A one-dimensional complex ABC with contact forces

The real line holds one particle A of mass 9 and charge −1, one particle B of mass 1 and charge −1 and one particle C of mass 9 and charge 6. H = Σpᵢ²/2mᵢ + Σgᵢⱼδ(xᵢ − xⱼ) over three pairs (ħ = 1), with the charges' products g(AB) = 1, g(AC) = −6 and g(BC) = −6. Is ABC stable, and where is the bottom E of its spectrum?

Decimal bounds, including those on the margin of stability, are rounded outwards (lower ones down, upper ones up). Percentages come from the printed bounds.

A pair of reduced mass μ has the cusp exp(−κ|x|), with κ = −μg: κ(AB) = −1 × 9/10 = −9/10, κ(AC) = 6 × 9/2 = 27 and κ(BC) = 6 × 9/10 = 27/5. So AC is bound at −½ × 27 × 6 = −81 and BC is bound at −½ × 27/5 × 6 = −81/5.

Hall–Post: the internal kinetic energy is the sum of the pairs' relative ones with weights (mᵢ + mⱼ)/19, and each weight divides that pair's energy. Dropping the AB repulsion leaves E ≥ −81/(18/19) − (81/5)/(10/19) = −2907/25 = −116.2800.

Barta: E is at least the least Hψ/ψ of any positive ψ. The product ψ of the three cusps cancels every δ, and decays in each gap at the rate a = Σκ of the pairs spanning it. With vᵢ = −∂ᵢ ln ψ/mᵢ, the three orderings up to reflection have
ordering | a | v | Hψ/ψ = −Σ½mv² | probability
ABC | 261/10, 162/5 | −29/10, −63/10, 18/5 | −7569/200 − 3969/200 − 1458/25 = −11601/100 | 1/14
ACB | 261/10, 9/2 | −29/10, 12/5, 9/2 | −7569/200 − 648/25 − 81/8 = −7389/100 | 18/35
BAC | 9/2, 162/5 | −9/2, −31/10, 18/5 | −81/8 − 8649/200 − 1458/25 = −11169/100 | 29/70
The least value, in ABC, proves E ≥ −11601/100 = −116.0100. The probabilities go as 1/Πa, and averaging gives E ≤ −64791/700 ≤ −92.5585.

The v need not be a gradient. Squaring ∂ᵢ + mᵢvᵢ proves E ≥ −max Σ½mv² whenever the separation speeds of two neighbours, before and after their exchange, add up to at least −2g: −2 for AB, 12 for AC and 12 for BC. The optimum rounds to this, with v reversed and negated in mirror images.
ordering | v | Σ½mv²
ABC | −2.54, −6.05, 3.21 | 93.7019
ACB | −3.25, 2.65, 5.39 | 93.65855
BAC | −4.32, −2.81, 3.29 | 93.5721
In ACB, for instance, AC has 5.9 + 6.1 = 12 with CAB and CB has 2.74 + 9.26 = 12 with ABC. Hence E ≥ −93.7019.

For an upper bound, let the rate in a gap depend freely on the two groups that it separates: a = 27.3 for A–BC, 4.8 for B–AC and 31.3 for C–AB.
ordering | probability | v | Σ½mv² | contacts Σga
ABC | 0.0757 | −91/30, −4, 313/90 | 103.8 | 27.3 − 187.8 = −160.5
ACB | 0.4937 | −91/30, 2.5, 4.8 | 81.05 | −163.8 − 28.8 = −192.6
BAC | 0.4306 | −4.8, −53/18, 313/90 | 105.0 | 4.8 − 187.8 = −183
The unrounded entries give E ≤ −92.9650, and sums of 3, 8 and 24 such functions give −93.0902, −93.2525 and −93.2738 (0.42 s).

Against E ≤ −93.2738, relative gaps are 25% for Hall–Post, 24% for Barta and 0.37% for the unrounded v, whose bound is −93.6231 (5 ms). Dropping the AB repulsion lowers that to −97.901. Uncertified, the optimum's multipliers (and the trial state) give probability 0.460 (0.478) to ACB, 0.454 (0.445) to BAC and 0.086 (0.077) to ABC, while ⟨δ⟩ is 3.92 (4.05) for AB, 26.90 (26.92) for AC and 4.96 (4.84) for BC.

Thresholds are −81 for B + AC, −81/5 for A + BC and 0 for C + AB. So ABC is stable, by at least 12.2738 and at most 12.6231, against B + AC.